11 repelling beads joined by 10 springs into a star with arms of 1, 1, 1, 3 and 4 springs

Classical beads a to k move in three dimensions. Each of the springs ab, bc, cd, de, df, dg, dh, hi, ij, jk has the energy r²/2, and each of the 55 pairs of beads adds 1/r², r being their distance. Springs can cross. Enclose the lowest energy E₀.

Bounds are rounded outwards (lower ones down, upper ones up), the best c down, and energies in other dimensions up. Unless stated otherwise, gaps come from the printed bounds.

For any w > 0, 1/r² ≥ m(w) − wr²/2 with m = √(2w), and equality at w = 2/r⁴. Giving each pair a weight w leaves Σ m(w) plus a quadratic form in the positions, with the matrix Ω = L − L(w), where L is the springs' graph Laplacian and L(w) that of the weights. So Ω ⪰ 0 proves E₀ ≥ Σ m(w).

Equal weights. The degrees are 1, 2, 2, 5, 1, 1, 1, 2, 2, 2, 1, and det(λ − L) = λ(λ − 1)³(λ⁷ − 17λ⁶ + 111λ⁵ − 355λ⁴ + 579λ³ − 447λ² + 129λ − 11). Its lowest nonzero root, 0.1475, must cover the eigenvalue 11w of L(w), so w = 0.0134 (rounded down) and E₀ ≥ 9.00.

Paths. There are 10, 15, 11, 10, 6, 2, 1 pairs at graph distances D = 1, 2, 3, 4, 5, 6, 7. Try w = c/D⁴. By Cauchy–Schwarz a pair's r² is at most D times the sum of r² along a shortest path, so it loads each spring there by c/D³, shared equally among such paths. The loads, divided by c, are
dh: 1 + 5/8 + 6/27 + 7/64 + 6/125 + 2/216 + 1/343 = 2.0168
cd: 1 + 5/8 + 6/27 + 6/64 + 3/125 + 2/216 + 1/343 = 1.9771
hi: 1 + 2/8 + 6/27 + 6/64 + 6/125 + 2/216 + 1/343 = 1.6261
de df dg: 1 + 4/8 + 2/27 + 2/64 + 1/125 = 1.6133
bc: 1 + 2/8 + 5/27 + 5/64 + 2/125 + 2/216 + 1/343 = 1.5415
ij: 1 + 2/8 + 2/27 + 5/64 + 5/125 + 2/216 + 1/343 = 1.4544
ab: 1 + 1/8 + 1/27 + 4/64 + 1/125 + 1/216 + 1/343 = 1.2401
jk: 1 + 1/8 + 1/27 + 1/64 + 4/125 + 1/216 + 1/343 = 1.2172
Loads up to 1 keep Ω ⪰ 0, so c ≈ 0.4958. The unrounded c gives m ≈ 0.9958, 0.2490, 0.1106, 0.0622, 0.0398, 0.0277, 0.0203 and E₀ ≥ 15.84. Testing Ω directly allows c = 0.6124, for 17.61.

Free weights. E is convex in the Gram matrix of the beads, so its minimum in 10 dimensions is easy to find, and its unrounded distances give the best w, here rounded down.
pairs | D | r | w | m | r in 3D
ab | 1 | 1.252 | 0.814 | 1.2759 | 1.25
bc | 1 | 1.341 | 0.618 | 1.1118 | 1.34
cd | 1 | 1.517 | 0.378 | 0.8695 | 1.53
de df dg | 1 | 1.390 | 0.535 | 1.0344 | 1.39–1.40
dh | 1 | 1.528 | 0.367 | 0.8567 | 1.54
hi | 1 | 1.362 | 0.581 | 1.0780 | 1.36
ij | 1 | 1.311 | 0.677 | 1.1636 | 1.31
jk | 1 | 1.245 | 0.831 | 1.2892 | 1.25
ac | 2 | 2.593 | 0.0442 | 0.2973 | 2.59
bd | 2 | 2.857 | 0.03 | 0.2449 | 2.87
ce cf cg | 2 | 2.279 | 0.074 | 0.3847 | 2.08–2.46
ch | 2 | 2.602 | 0.0436 | 0.2953 | 2.80
di | 2 | 2.889 | 0.0287 | 0.2396 | 2.90
ef eg fg | 2 | 2.149 | 0.0937 | 0.4329 | 1.95–2.78
eh fh gh | 2 | 2.299 | 0.0715 | 0.3782 | 2.09–2.48
hj | 2 | 2.673 | 0.0391 | 0.2796 | 2.67
ik | 2 | 2.556 | 0.0468 | 0.3059 | 2.56
ad | 3 | 4.108 | 0.00702 | 0.1185 | 4.12
be bf bg | 3 | 3.438 | 0.0143 | 0.1691 | 3.20–3.65
bh | 3 | 3.837 | 0.00922 | 0.1358 | 4.07
ci | 3 | 3.857 | 0.00903 | 0.1344 | 4.09
dj | 3 | 4.199 | 0.00643 | 0.1134 | 4.21
ei fi gi | 3 | 3.483 | 0.0135 | 0.1643 | 3.24–3.70
hk | 3 | 3.918 | 0.00848 | 0.1302 | 3.92
ae af ag | 4 | 4.607 | 0.00443 | 0.0941 | 4.36–4.84
ah | 4 | 5.044 | 0.00308 | 0.0785 | 5.29
bi | 4 | 4.986 | 0.00323 | 0.0804 | 5.30
cj | 4 | 5.121 | 0.0029 | 0.0762 | 5.37
dk | 4 | 5.443 | 0.00227 | 0.0674 | 5.46
ej fj gj | 4 | 4.711 | 0.00405 | 0.0900 | 4.46–4.94
ai | 5 | 6.125 | 0.00142 | 0.0533 | 6.48
bj | 5 | 6.181 | 0.00137 | 0.0523 | 6.54
ck | 5 | 6.341 | 0.00123 | 0.0496 | 6.60
ek fk gk | 5 | 5.910 | 0.00163 | 0.0571 | 5.66–6.15
aj | 6 | 7.264 | 0.000718 | 0.0379 | 7.68
bk | 6 | 7.354 | 0.000683 | 0.0370 | 7.74
ak | 7 | 8.394 | 0.000402 | 0.0284 | 8.85
Ω has the diagonal 0.116, 0.481, 0.681, 2.576, 0.094, 0.094, 0.094, 0.734, 0.612, 0.429, 0.104, and exact elimination finds only the positive pivots 0.116, 0.182, 0.133, 0.251, 0.001, 0.0008, 0.0007, 0.136, 0.09, 0.007. So E₀ ≥ 18.91. Weights of 14 digits (<0.01 s) give 18.92, and with the best of 150 descents in 3D,
18.92 ≤ E₀ ≤ 19.06.

Relative to the upper bound, the gap is 53% with equal weights, 17% with paths, 7.6% with the best c and 0.73% with free weights. The relaxed optimum spans 4 dimensions (numerically), with Σx² = 64.4, 12.2, 2.31, 2.31 along its principal axes. The trial has Σx² = 71.4, 9.15, 3.87. Of the gap, from unrounded values, 0.2% is the quadratic form Ω, and the tangents lose 99.8%, led by the rows of ef (57.0%), ce (13.6%) and eh (13.2%). The best energies found in 1D (30.46) and in 2D (19.50) obey the same bound.